An electron and a repulsive charge in a hard sphere with a square-planar field

In atomic units and without spin, H = ½p² + 1/r + 0.2(x⁴ − 6x²y² + y⁴) in the continuum ball r < 2, with ψ = 0 at its wall. Enclose E, the lowest level with L_z ≡ 2 mod 4, odd parity in y and even parity in z. Levels are counted within that sector.

Bounds are rounded outwards (lower ones and floors down, upper ones up). Gaps come from the printed numbers.

Split off U = 0.2(x⁴ − 6x²y² + y⁴), which is at least −3.2 in the ball. The rest separates, and local energies bound its first levels:
level | orbital (m) | at least | with U = −3.2
1 | 3d (2) | 4.961 | 1.761
2 | 5g (2) | 9.087 | 5.887
3 | 4d (2) | 11.351 | 8.151
4 | 7i (2) | 14.488 | 11.288

Try f = r²(2 − r)Y(2, 2), where Y(ℓ, m) are normalized spherical harmonics with Condon–Shortley signs, taken real and going as sin mφ.
  (x⁴ − 6x²y² + y⁴)Y(2, 2) = r⁴[−(8/21)Y(2, 2) + (16√3/231)Y(4, 2) + (4√10010/1001)Y(6, 6) − (0.017970)Y(6, 2)], and ⟨r⁴⟩ = 672/143.
With ⟨½p²⟩ = 9/2 and ⟨1/r⟩ = 3/4, E ≤ 4.5 + 0.75 − 256/715 ≤ 4.892, and the variance is 7.069. Temple's bound E ≥ ⟨H⟩ − variance/(ρ − ⟨H⟩) needs a floor ρ under level 2 but above ⟨H⟩, and 5.887 is one.

To raise it, replace U by sU − 3.2(1 − s), so that every level rises with s. A floor ρ for one level then stays valid at larger s. There, each negative root of (H − ρ)v = μ(H − ρ)²v in a basis gives a floor ρ + 1/μ for one of the levels below (Lehmann). With 100 polynomials, and each s chosen beforehand from their Ritz values:
s | floor used | new floors, from level 1 | seconds, given the matrices
1 | 11.288 for level 4 | 4.654, 8.858, 11.069 | 0.004
With ρ = 8.858 as the floor for level 2, the single function f gives E ≥ 4.8920 − 7.069/3.966 ≥ 3.1. Two orthogonal functions, each normalized, do better:
function | row of H | row of H² | coefficient
r²(2 − r)Y(2, 2) | 4.8920, 1.2254 | 31.000, 43.826 | 5
r²(2 − r)(r − 7/5)Y(2, 2) | 1.2254, 12.6160 | 43.826, 257.115 | −1
That mixture has ⟨H⟩ ≈ 122.662/26 ≈ 4.7178, ⟨H²⟩ ≈ 593.855/26 ≈ 22.841 and variance 0.583, so 4.57 ≤ E ≤ 4.72.

Lehmann's lower bound is Temple's for the best mixture. Here it and Ritz's upper bound use polynomials in r, x, y and z that vanish at the wall, and Δ ≈ 4.20 is the distance to level 2.
degree | functions | Lehmann from 5.887 | Lehmann from 8.858 | Ritz | gap/Δ | seconds, given the matrices
3 | 1 | −2.3 | 3.1 | 4.9 | 0.43 | 0.003
4 | 2 | 4.22 | 4.58 | 4.71 | 0.031 | 0.003
5 | 4 | 4.51 | 4.627 | 4.671 | 0.010 | 0.003
6 | 6 | 4.54 | 4.636 | 4.670 | 0.0081 | 0.004
7 | 10 | 4.585 | 4.642 | 4.658 | 0.0038 | 0.003
9 | 20 | 4.65358 | 4.65419 | 4.65442 | 5.5e-5 | 0.004
11 | 35 | 4.65408 | 4.654317 | 4.654388 | 1.7e-5 | 0.005
13 | 56 | 4.65437976 | 4.65438035 | 4.65438060 | 6.0e-8 | 0.006

The best function has ⟨x⁴ − 6x²y² + y⁴⟩ ≈ −1.66 (f has −1.79), and its largest weights are 0.9977 on Y(2, 2), 0.0015 on Y(6, 6), 7.3e-4 on Y(4, 2), 6.2e-6 on Y(6, 2) and 9.4e-7 on Y(10, 10) (uncertified).

Scaling the applied field:
factor | steps in s | level 2's floor before | after | lower | upper
0.1 | 0 | 8.767 | 8.767 | 4.93312 | 4.93313
0.3 | 1 | 8.127 | 9.022 | 4.87448 | 4.87449
0.7 | 1 | 6.847 | 8.931 | 4.75162 | 4.75163
1 | 1 | 5.887 | 8.858 | 4.65438 | 4.65439
1.3 | 2 | 4.927 | 8.782 | 4.55255 | 4.55256